Certifying the spin gap of the dication of as-indacene in the Hubbard model

The neutral parent is C₁₂H₈, with the SMILES C1=CC2=CC=C3C=CC=C3C2=C1. Its 12 carbons, numbered in that order, have one π orbital each, and the 14 bonds are 1–2–…–12, 1–12, 3–11 and 6–10. The Hamiltonian is H = −t Σ hᵢⱼ + U Σ nᵢ↑nᵢ↓, where hᵢⱼ = Σσ (c†ᵢσ cⱼσ + h.c.) hops along a bond. Here t = 1 and U = 2, so energies are in units of t.

For 10 π electrons in this finite lattice model, E(S) is the lowest energy with total spin S. Which spin lies lowest, and by how much?

Bounds are rounded outwards (lower ones down, upper ones up). Gaps and ratios come from the rounded numbers.

The Hückel levels are −2.461, −1.938, −1.414, −1, −0.832, −0.305, −0.239, 1, 1.414, 1.700, 1.756 and 2.319, so 10 free electrons close a shell below a gap of 0.527. Atom by atom, the frontier orbitals are (0.34, −0.10, −0.42, −0.23, 0.23, 0.42, 0.10, −0.34, −0.38, 0.02, −0.02, 0.38) at −0.832 and (0.25, 0.41, −0.13, −0.10, 0.10, 0.13, −0.41, −0.25, 0.34, 0.36, −0.36, −0.34) at −0.305. The table has the first four of the six possible spins.

S | multiplets | free electrons | E(S) ≤ (Lanczos vector)
0 | 169,884 | −15.29 | −11.828
1 | 283,140 | −14.76 | −11.433
2 | 141,570 | −14.00 | −11.062
3 | 30,030 | −11.59 | −9.397

The trial states suggest Δ = E(1) − E(0) ≈ 0.395, but a positive lower bound on Δ needs a lower bound on E(1) above −11.828. We minimize ⟨H⟩ over moments for which ⟨A†B⟩ is a positive semidefinite matrix, and verify the dual solution in interval arithmetic. The sector enters as ⟨A†Z⟩ = 0 for Z = Σnᵢ − 10 and the total Sᶻ − S and S⁺, which annihilate a multiplet's top state. Moments are averaged over the symmetry (1↔8, 2↔7, 3↔6, 4↔5, 9↔12, 10↔11). Rung 0 draws A and B from 1, cᵢσ, nᵢ, nᵢ↑nᵢ↓, cᵢ↑cᵢ↓ and the spins Sᵢ, and each later rung adds a family, all together with adjoints, spin-rotated images and i ↔ j.

rung | added | moments | seconds | E(0) ≥ | E(1) ≥ | Δ ≥ | Δ ≤
0 | – | 258 and 468 | 0.6 | −15.290 | −14.762 | −2.934 | 3.857
1 | nᵢ↓cᵢ↑ on the 12 atoms | 360 and 672 | 0.9 | −12.605 | −12.370 | −0.542 | 1.172
2 | Sᶻᵢcⱼ↑ + S⁻ᵢcⱼ↓ on the 14 bonds | 818 and 1618 | 5.4 | −12.182 | −11.920 | −0.092 | 0.749
3 | c†ⱼ↓cᵢ↑cᵢ↓ on the 14 bonds | 1560 and 3142 | 29 | −12.170 | −11.902 | −0.074 | 0.737
4 | c†ᵢσ cⱼσ′ and cᵢσ cⱼσ′ on the 14 bonds | 2034 and 4426 | 56 | −12.141 | −11.874 | −0.046 | 0.708

No rung proves Δ > 0: the last leaves 0.441 between the bounds on E(1), which is 1.1 times the expected gap. The differences of each rung's two lower bounds, 0.235, 0.262, 0.268 and 0.267 from rung 1 on, are only estimates. At rung 2, a rotation-invariant mixture with only ⟨S²⟩ ≥ 2 has 818 moments and gives E(1) ≥ −12.183, a loss of 0.263. Keeping Sᶻ = 1 but dropping the condition on S⁺ gives −11.920, with no loss at these digits.

Some uncertified moments at rung 4, beside the symmetry-averaged trial states', are:

moment | S = 0, optimum | S = 0, trial | S = 1, optimum | S = 1, trial
⟨Sᶻ₁⟩ | 0.000 | 0.000 | 0.089 | 0.060
⟨Sᶻ₂⟩ | 0.000 | 0.000 | 0.106 | 0.074
⟨Sᶻ₃⟩ | 0.000 | 0.000 | 0.078 | 0.116
⟨Sᶻ₄⟩ | 0.000 | 0.000 | 0.048 | 0.071
⟨Sᶻ₉⟩ | 0.000 | 0.000 | 0.118 | 0.145
⟨Sᶻ₁₀⟩ | 0.000 | 0.000 | 0.061 | 0.034
⟨h₁₂⟩ | 1.109 | 1.097 | 1.101 | 1.043
⟨h₁,₁₂⟩ | 1.163 | 1.234 | 1.050 | 1.148
⟨h₂₃⟩ | 0.991 | 0.999 | 0.941 | 1.013
⟨h₃₄⟩ | 1.184 | 1.254 | 1.075 | 0.957
⟨h₃,₁₁⟩ | 0.719 | 0.677 | 0.790 | 0.774
⟨h₄₅⟩ | 1.104 | 1.032 | 1.180 | 1.303
⟨h₉,₁₀⟩ | 0.945 | 0.894 | 0.982 | 0.860
⟨h₁₀,₁₁⟩ | 1.164 | 1.244 | 1.018 | 1.140
electrons per orbital at −1.000 | 1.817 | 1.891 | 1.621 | 1.722
electrons per orbital at −0.832 | 1.672 | 1.872 | 1.254 | 1.158
electrons per orbital at −0.305 | 0.282 | 0.119 | 0.626 | 0.284
electrons per orbital at −0.239 | 0.216 | 0.098 | 0.504 | 0.819

For other values of U the first rungs give these lower bounds on Δ.

U | E(0) ≤ | E(1) ≤ | difference | rung 1 | rung 2
1 | −13.376 | −12.924 | 0.452 | 0.033 | 0.226
4 | −9.642 | −9.372 | 0.270 | −1.442 | −0.572
8 | −7.472 | −7.327 | 0.145 | −2.293 | −0.997
16 | −6.016 | −5.956 | 0.060 | −2.732 | −1.196